Sturmian bounds for Li₂H₂⁷⁺ as a trapezoid

Nuclei 1,2 (charge 3) are at height z = 0, 0.75 from the z axis, at azimuths 0° and 180°; nuclei 3,4 (charge 1) are at height z = 1.5, 1.5 from the z axis, at azimuths 0° and 180°. They are held fixed. An electron in ℝ³, at distances r₁, …, r₄ from them, has H = −½Δ − 3/r₁ − 3/r₂ − 1/r₃ − 1/r₄ in atomic units. We enclose its ground energy E.

Bounds are rounded outwards (lower ones down, upper ones up), and the ratios Mv/v up for E's lower bound and down for its upper one. Gaps and percentages of −E come from the printed bounds.

The point group C₂v makes the sites within {1,2} and {3,4} equivalent. The table gives the distances Rᵢⱼ, the potential of the other charges Zⱼ, and ⟨H⟩ (rounded up) in each nucleus's own 1s orbital. Distances, overlaps and matrices are shown rounded, but used unrounded.
site | to 1 | to 2 | to 3 | to 4 | Σ Zⱼ/Rᵢⱼ | 1s energy
1 | 0 | 1.5 | 1.68 | 2.70 | 2.97 | −7.46
3 | 1.68 | 2.70 | 0 | 3 | 3.23 | −3.54
Site 1 gives E ≤ −7.46, and merging all 8 units of charge gives E ≥ −32.

In the inner product of −½Δ + k²/2, k/rᵢ = Σₙ Pᵢₙ/n, where Pᵢₙ projects on the n² Sturmians of shell n about site i (hydrogen orbitals, all with exponent k). So H ≥ −k²/2 exactly when K = Σ ZᵢPᵢₙ/n is at most k (Birman–Schwinger). Past shell N, replacing 1/n by 1/(N+1) raises K and gives a lower bound on E, while replacing it by 0 gives an upper bound. As Σₙ Pᵢₙ = 1, either leaves a finite matrix.

For N = 1, K ≤ 4 + ½Σ ZᵢPᵢ₁, and that sum's nonzero eigenvalues are those of Mᵢⱼ = S(Rᵢⱼ)Zⱼ, with the overlap S(R) = (1+kR)e^(−kR). For a positive v, the top one lies between the least and greatest (Mv)ᵢ/vᵢ (Collatz–Wielandt). At k = 5.6, S(1.5) = 0.0021, S(1.68) = 0.00087 and the rest are under 0.0005. With v = 1 the greatest ratio is 3.008. So K ≤ 4 + 3.008/2 ≤ 5.6, and E ≥ −15.68.
For the upper bound, K ≥ Σ ZᵢPᵢ₁. At k = 3.1, S(1.5) = 0.054, S(1.68) = 0.034, S(2.70) = 0.0021 and S(3) = 0.00094. With v = 1 on {1,2} alone the least ratio is 3.162. So K reaches 3.162 ≥ 3.1, and E ≤ −4.805.

More shells, with k tuned, give these bounds in interval arithmetic. Only functions invariant under C₂v are needed, as the ground state is positive.
N | functions | tail 8/(N+1) | lower | upper | gap/(−E) | time
1 | 2 | 4 | −15.2 | −4.9 | 133% | 20 ms
2 | 8 | 8/3 | −11.0 | −5.3 | 74% | 10 ms
3 | 20 | 2 | −9.25 | −6.18 | 40% | 10 ms
4 | 40 | 8/5 | −8.51 | −6.78 | 22% | 20 ms
6 | 112 | 8/7 | −8.03 | −7.40 | 8.1% | 40 ms
8 | 240 | 8/9 | −7.90 | −7.58 | 4.1% | 0.1 s
12 | 728 | 8/13 | −7.82 | −7.70 | 1.5% | 0.6 s
16 | 1632 | 8/17 | −7.791 | −7.738 | 0.68% | 4.9 s
17 | 1938 | 4/9 | −7.788 | −7.743 | 0.58% | 6.0 s
From N = 8 to 17 the gap falls like N^−2.6. The upper bound passes site 1's −7.46 by N = 8. An uncertified Ritz calculation in 226 Gaussians gives −7.770.

A cut only misprices the weight beyond it. Here, uncertified, are the N = 17 trial state's weights ⟨Pᵢₙ⟩ in percent, the Gaussians' ⟨1/rᵢ⟩ = −∂E/∂Zᵢ, and the same derivative of the N = 2 lower bound.
site | n=1 | 2 | 3 | 4 | 5 | 6 | 7 | n>7 | ⟨1/rᵢ⟩ | at N=2
1 | 45.8 | 9.4 | 9.6 | 12.8 | 8.2 | 3.7 | 2.6 | 7.9 | 1.79 | 3.07
3 | <0.1 | 0.6 | 4.1 | 14.1 | 21.8 | 15.8 | 9.4 | 34.2 | 0.484 | 1.53
So ⟨−½Δ⟩ ≈ −7.770 + 6×1.79 + 2×0.484 ≈ 3.9. Cutting only some sites from 12 shells to 2 drops the lower bound from −7.813 to −9.193 for {1,2} (18% of −E) and −8.997 for {3,4} (15%).

Taking one nucleus away, with the others fixed, releases its repulsion less the rise in E:
removed | N | new E | repulsion lost | net energy released
1 | 12 | [−5.506, −5.419] | [8.898, 8.899] | [6.52, 6.67]
3 | 12 | [−7.336, −7.258] | [3.231, 3.232] | [2.70, 2.83]
Losing nucleus 1 provably releases most among these.